Onsager's bound for 8 line charges in a quartic trap

8 classical line charges (or point vortices) move in a plane, each of charge q = 1. A pair at distance r has the energy −qq′ ln r, and the trap gives each particle ρ⁴/4 − 4ρ²/2, where ρ is its distance from the centre. Enclose the lowest energy E₀.

Bounds are rounded outwards (lower ones down, upper ones up). Gaps come from the printed bounds.

Onsager's idea is to smear each charge over a disc of radius a. By Newton's theorem that can only lower the repulsions, and it adds the self-energy q²(1/8 − ½ ln a). The result is a charged fluid, whose energy is convex in its density, so it can't lie below the fluid's equilibrium.

Averaging over the disc takes ρ² to ρ² + (1/2)a² and ρ⁴ to ρ⁴ + 2a²ρ² + (1/3)a⁴. With a = 0.42 (the best in a scan by steps of 0.01), a disc in the well W = ρ⁴/4 − 4.1764ρ²/2 thus has the true trap energy minus 0.18159. In equilibrium Gauss's law puts the charge y = ρW′ = ρ⁴ − 4.1764ρ² within ρ, so the fluid runs from ρ = 2.0436 to R = 2.36727, where y = 8. Its energy ∫ (−y ln ρ + W) dy is the rise of 0.1875ρ⁸ − 2.43623ρ⁶ + 6.54087ρ⁴ between them, less 32 ln R, which is −59.66 with the unrounded edges and coefficients. Correcting 8 trap energies, and removing 8 self-energies of 0.55875, gives E₀ ≥ −62.68. These other radii do worse:
a | coefficient of ρ²/2 | inner edge | outer edge | self-energy | lower bound
0.12 | −4.0144 | 2.004 | 2.34 | 1.1851 | −65.9
0.22 | −4.0484 | 2.012 | 2.346 | 0.8821 | −63.9
0.32 | −4.1024 | 2.025 | 2.355 | 0.6947 | −63.0
0.52 | −4.2704 | 2.066 | 2.383 | 0.452 | −62.9
0.62 | −4.3844 | 2.094 | 2.402 | 0.364 | −63.5
0.82 | −4.6724 | 2.162 | 2.45 | 0.2242 | −65.8

The best of 300 numerical descents gives −62.68 ≤ E₀ ≤ −61.00. Its particles lie at these ρ:
fluid | crystal | 2a | median distance to the nearest particle
2.04–2.37 | 8 at 2.18 | 0.84 | 1.67

No two discs overlap in it, so the whole gap is the smeared crystal's energy above the fluid's. Relative to Σq² = 8, the gap is 21%.